Frustrating spins 2 on an offset stack of two triangles

All 6 sites have spin s = 2. H = Σ J Sᵢ·Sⱼ over 9 bonds:
J = 2 on 2–4, 3–5
J = 1 on 1–2, 1–3, 3–4, 4–6, 5–6
J = x on 2–3, 4–5
As x rises from 0, bound the first point x* at which the ground state's total spin changes.

Bounds are rounded outwards (lower ones down, upper ones up), and the intercepts and slopes of the states' lines are rounded up.

Write H = A + xB. For x ≤ 0, Lieb–Mattis applies to the sublattices {1,4,5} and {2,3,6}, of spins 3×2 = 6 and 3×2 = 6, so S = 0. Let E be the lowest energy with S = 0, and F that of the other 12 sectors. Certified diagonalization (<0.1 s) gives, at x = 0:
S | multiplets | energy ≥ | slope ⟨B⟩ ≤
0 | 65 | −43.005 | 7.466
1 | 180 | −42.202 | 7.452
2 | 260 | −40.563 | 7.421
3 | 295 | −38.033 | 7.368
The 9 sectors left out have energy ≥ −34.545.

Split B into solvable pieces:
  S₂·S₃ ≥ −2×(2 + 1) = −6; likewise S₄·S₅
So B ≥ −2×6 = −12. By Weyl, F ≥ −42.202 − 12x while E's state at x = 0 gives E ≤ −43.004 + 7.466x, so x* ≥ 0.802/19.466 ≥ 0.0412.

E and F are concave, so they lie above their chords and below their states' lines ⟨A⟩ + x⟨B⟩. The spin holds while one of E's lines is under F's chords, and has changed once one of F's lines is under E's chords.
x = 2: E ≥ −38.991 with line −24.311 − 7.339x, and F ≥ −38.709 (S = 1) with line −23.514 − 7.597x.
  −43.004 + 7.466x minus F's chord is −0.802 at 0 and 10.637 at 2, so x* ≥ 2×0.802/11.439 ≥ 0.14.
x = 1: E ≥ −36.431 with line −40.748 + 4.318x, and F ≥ −35.704 (S = 1) with line −39.74 + 4.037x.
  [0, 1] is safe: at worst, where two of E's lines meet at 2.256/3.148, −37.653 < −37.546.
  −40.748 + 4.318x minus F's chord is −0.726 at 1 and 6.597 at 2, so x* ≥ 1 + 1×0.726/7.323 ≥ 1.09.
x = 1.5: E ≥ −36.139 with line −31.06 − 3.385x, and F ≥ −35.665 (S = 1) with line −29.777 − 3.924x.
  −40.748 + 4.318x minus F's chord is −0.726 at 1 and 1.394 at 1.5, so x* ≥ 1 + 0.5×0.726/2.12 ≥ 1.17.
x = 1.2: E ≥ −35.825 with line −37.649 + 1.521x, and F ≥ −35.178 (S = 1) with line −36.378 + 1.001x.
  [1, 1.2] is safe: at worst, where two of E's lines meet at 3.099/2.797, −35.963 < −35.421.
  [1.2, 1.5] is safe: at worst, where two of E's lines meet at 6.589/4.906, −35.606 < −35.411.
  −31.06 − 3.385x minus F's chord is −0.4725 at 1.5 and 0.879 at 2, so x* ≥ 1.5 + 0.5×0.4725/1.3515 ≥ 1.67.
x = 1.8: E ≥ −37.6276 with line −26.4212 − 6.2257x, and F ≥ −37.2851 (S = 1) with line −25.4552 − 6.572x.
  [1.5, 1.8] is safe: at worst, where two of E's lines meet at 4.6388/2.8407, −36.587 < −36.384.
  [1.8, 2] is safe: at worst, where two of E's lines meet at 2.1102/1.1133, −38.221 < −37.965.

So S = 0 for every x up to 2, and x* is larger, if it exists. Classical spins start to cant near 0.900. Further diagonalization finds a ground state with S = 0 at x = 3, 5 and 10.